Sums of squares for the gap of a 5-state chain with a matrix-product ground state

On an infinite chain with the states |0⟩, |1⟩, |2⟩, |3⟩, |4⟩, Ω has amplitudes ⋯A(s₁)A(s₂)⋯, where
A(0) = [[0,0,1], [−1,0,0], [0,1,0]]
A(1) = [[1,0,0], [0,1,0], [0,0,1]]
A(2) = [[0,1,0], [0,0,−1], [−1,0,0]]
A(3) = [[1,0,0], [0,−1,0], [0,0,−1]]
A(4) = [[1,0,0], [0,1,0], [0,0,−1]]
In H = Σhᵢ, each h projects 2 adjacent sites on the kernel of their density matrix in Ω. Bound the bulk gap Δ.

All bounds are rounded outwards (lower ones down, upper ones up). The percentage width comes from the printed bounds, as does the percentage after “at least”, which is rounded down.

The entries of A(s₁)A(s₂) give the 2-site states that occur in Ω:
(1,1): −|02⟩ + |11⟩ + |13⟩ + |14⟩ − |20⟩ + |31⟩ + |33⟩ + |34⟩ + |41⟩ + |43⟩ + |44⟩
(1,2): |00⟩ + |12⟩ + |21⟩ − |23⟩ + |24⟩ + |32⟩ + |42⟩
(1,3): |01⟩ − |03⟩ − |04⟩ + |10⟩ − |22⟩ + |30⟩ + |40⟩
(2,1): −|01⟩ − |03⟩ − |04⟩ − |10⟩ + |22⟩ + |30⟩ − |40⟩
(2,2): −|02⟩ + |11⟩ − |13⟩ + |14⟩ − |20⟩ − |31⟩ + |33⟩ − |34⟩ + |41⟩ − |43⟩ + |44⟩
(2,3): −|00⟩ − |12⟩ − |21⟩ + |23⟩ + |24⟩ + |32⟩ − |42⟩
(3,1): −|00⟩ − |12⟩ − |21⟩ − |23⟩ − |24⟩ + |32⟩ + |42⟩
(3,2): |01⟩ − |03⟩ + |04⟩ + |10⟩ − |22⟩ − |30⟩ − |40⟩
(3,3): −|02⟩ + |11⟩ − |13⟩ − |14⟩ − |20⟩ − |31⟩ + |33⟩ + |34⟩ − |41⟩ + |43⟩ + |44⟩
They span 9 of 25 dimensions. Products of length 2 span all 3×3 matrices and 3 sites have exactly 9 zero-energy states. So on any longer stretch those differ only by their end indices, and Ω is the infinite chain's only one. The range of h, split into the parts P that it does not mix, is the orthogonal complement, spanned by these orthogonal vectors (squared norms in brackets):
P₁: φ₁ = |00⟩ − |12⟩ (2); φ₂ = |23⟩ + |42⟩ (2); φ₃ = |00⟩ + |12⟩ − 2|21⟩ (6); φ₄ = 2|00⟩ + 2|12⟩ + 2|21⟩ + 3|23⟩ − 6|24⟩ + 6|32⟩ − 3|42⟩ (102)
P₂: φ₅ = |01⟩ − |10⟩ (2); φ₆ = |04⟩ + |30⟩ (2); φ₇ = |01⟩ + |10⟩ + 2|22⟩ (6); φ₈ = 2|01⟩ + 6|03⟩ − 3|04⟩ + 2|10⟩ − 2|22⟩ + 3|30⟩ − 6|40⟩ (102)
P₃: φ₉ = |02⟩ + |11⟩ (2); φ₁₀ = |13⟩ − |31⟩ (2); φ₁₁ = |14⟩ − |41⟩ (2); φ₁₂ = |20⟩ + |33⟩ (2); φ₁₃ = |34⟩ − |43⟩ (2); φ₁₄ = |02⟩ − |11⟩ − |20⟩ + |33⟩ (4); φ₁₅ = |13⟩ − |14⟩ + |31⟩ − |34⟩ − |41⟩ − |43⟩ + 2|44⟩ (10); φ₁₆ = 5|02⟩ − 5|11⟩ − 4|13⟩ + 4|14⟩ + 5|20⟩ − 4|31⟩ − 5|33⟩ + 4|34⟩ + 4|41⟩ + 4|43⟩ + 12|44⟩ (340)

The transfer map E(X) = ΣA(s)XA(s)ᵀ is [[3,1,1], [1,3,1], [1,1,3]] on X₁₁,X₂₂,X₃₃ and [[1,−1,−1], [−1,1,1], [−1,1,−1]] on X₁₂,X₂₃,X₃₁ (likewise transposed). From x²(x − 2)²(x − 5)(x² − x − 4)² = 0 its top eigenvalue is λ = 5, with left eigenvector L = diag(1, 1, 1) and right R = diag(1, 1, 1). The next in modulus is 2.562, so the correlation length is 1.50.

Upper bound. Superpose, with phases zˣ = e^(ikx), the states in which site x has B in place of A, where B(0) = 3e₁₃, B(1) = 3e₁₁, B(2) = 3e₁₂, B(3) = 4e₁₁ − e₂₂ + e₃₃, B(4) = 4e₁₁ in matrix units eᵢⱼ. A term of H feels only the copies with B under it, and each φ contributes:
φ | N = ⟨φ|BA + zAB⟩ | tr(N†LNR)/‖φ‖²
φ₁ | −3ze₁₂ − 3ze₂₃ | 9
φ₂ | (1+2z)e₁₂ − ze₂₃ − 4ze₃₁ | 11 + 2 cos k
φ₃ | 3ze₁₂ − 3ze₂₃ + 6ze₃₁ | 9
φ₄ | (3+12z)e₁₂ + (6−9z)e₂₃ + (−6+6z)e₃₁ | 57/17 − (18/17) cos k
φ₅ | −3ze₁₃ − 3ze₂₁ | 9
φ₆ | (1+3z)e₁₃ + (1−4z)e₂₁ + e₃₂ | 14 − cos k
φ₇ | 3ze₁₃ − 3ze₂₁ − 6ze₃₂ | 9
φ₈ | (−3+3z)e₁₃ + (3−18z)e₂₁ + 3e₃₂ | 60/17 − (21/17) cos k
φ₉ | 3ze₁₁ − 3ze₂₂ | 9
φ₁₀ | (−1+z)e₁₁ + (1−z)e₂₂ + (−1+z)e₃₃ | 3 − 3 cos k
φ₁₁ | (−1+z)e₁₁ | 1 − cos k
φ₁₂ | (1+4z)e₁₁ + (1+z)e₂₂ + (−1−4z)e₃₃ | 18 + 9 cos k
φ₁₃ | (−1+z)e₂₂ + (−1+z)e₃₃ | 2 − 2 cos k
φ₁₄ | (1+z)e₁₁ + (1−2z)e₂₂ + (−1+2z)e₃₃ | 3 − (3/2) cos k
φ₁₅ | (2+2z)e₃₃ | 4/5 + (4/5) cos k
φ₁₆ | (15+45z)e₁₁ + (−5−20z)e₂₂ + (−3−18z)e₃₃ | 752/85 + (829/170) cos k
The sum 1930/17 + (100/17) cos k, over λ²tr(LR) = 75, is the energy per site: 406/255 at k = 0. Less their component 17/15 along Ω, copies 0,1,2,3 sites apart overlap by 626/225, 278/225, 556/1125, 0.198, and the Fourier sum of all overlaps is the squared norm per site, 4658/675. So Δ ≤ 0.231. The single mode Σₓe^(ikx)(Oₓ − ⟨O⟩)Ω with O = |3⟩⟨4| and k = 0 gives 621/901. Optimizing B on 1, 2, 3 sites (36, 180, 900 parameters, 8 s) gives Δ ≤ 0.155, 0.141, 0.139 at k = 0.

Lower bounds. Let εₘ be the least nonzero level of m consecutive terms with open ends. Terms more than 1 apart commute, so their products are ≥ 0, and ‖h‖ ≤ 1. Squaring the block and adding its translates, as Knabe did, then gives Δ ≥ (mεₘ − 1)/(m − 1), which no length below makes positive. More flexibly, a semidefinite program makes Σᵢⱼhᵢhⱼ/(m − |i − j|) − γΣhᵢ/m + Y⊗1 − 1⊗Y ≥ 0 on the block, where Y acts on the excited states of m − 1 terms, within each class of strings that they connect. Over all translates Y cancels and only distant products are missing, so H² ≥ γH and Δ ≥ γ.
m | largest matrix | εₘ ≥ | unknowns in Y | γ | seconds
2 | 47 | 0.1866 | 56 | fails (≈ −0.59) | 0.09
3 | 219 | 0.1685 | 2322 | 0.0784 | 7

What mattered at m = 3. Each version of that inequality is limited by a worst block state (uncertified), whose products at distance 0, 1, … add up to about the best γ, in units of its energy. With Y = 0 it has 23, 54, 23% of its energy on successive terms (averaged over degenerate states), whereas Y forces equal shares.
version | % of its energy in the leading parts of h | products by distance | γ
Y = 0 | P₃: 50, P₁: 25, P₂: 25 | 1.000, −1.233, 0.071 | none
no products beyond distance 1 | P₃: 55, P₁: 23, P₂: 23 (100% in all before rounding) | 1.000, −1.343 | none
full | P₃: 53.0, P₁: 23.5, P₂: 23.5 | 1.0000, −1.0111, 0.0895 | 0.0784
The best trial state puts 19.6, 19.6, 60.8% of its energy in P₁, P₂, P₃ (averaged over 2 degenerate ones).

So 0.0784 ≤ Δ ≤ 0.139, a width of 44% of the upper bound. The level ε₃ exceeds Δ by at least 21%. A ring of 6 sites has gap 0.130 (uncertified).